Frustrating spins 1/2 on an 8-site fragment of the face-centred cubic lattice

All 8 sites have spin s = 1/2. H = Σ J Sᵢ·Sⱼ over 13 bonds:
J = 1 on 1–5, 2–4, 2–6, 3–5, 4–8, 5–7, 5–8, 6–8
J = x on 1–3, 1–7, 3–7, 3–8, 4–6
As x rises from 0, bound the first point x* at which the ground state's total spin changes.

Bounds are rounded outwards (lower ones down, upper ones up), and the intercepts and slopes of the states' lines are rounded up. Percentages come from the printed bounds.

Write H = A + xB. For x ≤ 0, Lieb–Mattis applies to the sublattices {1,2,3,7,8} and {4,5,6}, of spins 5×1/2 = 5/2 and 3×1/2 = 3/2, so S = 1. Let E be the lowest energy with S = 1, and F that of the other 4 sectors. Certified diagonalization (<0.1 s) gives, at x = 0:
S | multiplets | energy ≥ | slope ⟨B⟩ ≤
0 | 14 | −2.851 | −0.555
1 | 28 | −3.336 | 1.116
2 | 20 | −2.456 | 1.191
3 | 7 | −0.662 | 1.203
4 | 1 | 1.999 | 1.251

Split B into solvable pieces, with S(…) summing spins:
  0.5 S(1,3,7)² ≥ 0.5×(1/2)×(3/2) = 0.375
  S₃·S₈ ≥ −(1/2)×(1/2 + 1) = −0.75
  S₄·S₆ ≥ −(1/2)×(1/2 + 1) = −0.75
Subtract the squares' s(s+1) terms, 1.5×0.75 = 1.125. So B ≥ 0.375 − 0.75 − 0.75 − 1.125 = −2.25. By Weyl, F ≥ −2.851 − 2.25x while E's state at x = 0 gives E ≤ −3.335 + 1.116x, so x* ≥ 0.484/3.366 ≥ 0.143.

E and F are concave, so they lie above their chords and below their states' lines ⟨A⟩ + x⟨B⟩. The spin holds while one of E's lines is under F's chords, and has changed once one of F's lines is under E's chords. A coarse scan first finds the spin changed at x = 0.5, so start there.
x = 0.5: E ≥ −2.822 with line −3.226 + 0.81x, and F ≥ −3.161 (S = 0) with line −2.831 − 0.658x.
  −3.335 + 1.116x minus F's chord is −0.484 at 0 and 0.384 at 0.5, so x* ≥ 0.5×0.484/0.868 ≥ 0.278.
  −2.831 − 0.658x minus E's chord is 0.505 at 0 and −0.338 at 0.5, so x* ≤ 0.5×0.505/0.843 ≤ 0.300.
x = 0.29: E ≥ −3.0213 with line −3.3211 + 1.0344x, and F ≥ −3.0245 (S = 0) with line −2.8415 − 0.6309x.
  −3.3211 + 1.0344x minus F's chord is −0.4701 at 0 and 0.003376 at 0.29, so x* ≥ 0.29×0.4701/0.473476 ≥ 0.2879.
  −2.8415 − 0.6309x minus E's chord is 0.4945 at 0 and −0.003161 at 0.29, so x* ≤ 0.29×0.4945/0.497661 ≤ 0.2882.

So 0.2879 ≤ x* ≤ 0.2882. The width is 0.10% of the lower end, and Weyl's bound reached 50% of that end. To first order in x, S = 0 would cross at (−2.851 + 3.336)/(1.116 + 0.555) ≈ 0.290. Classical spins start to cant near 0.250. Further diagonalization finds a ground state with S = 0 at x = 0.289, 0.5, 1 and 1.5; S = 0 or 1 (tied to rounding) at x = 2, 3, 5 and 10.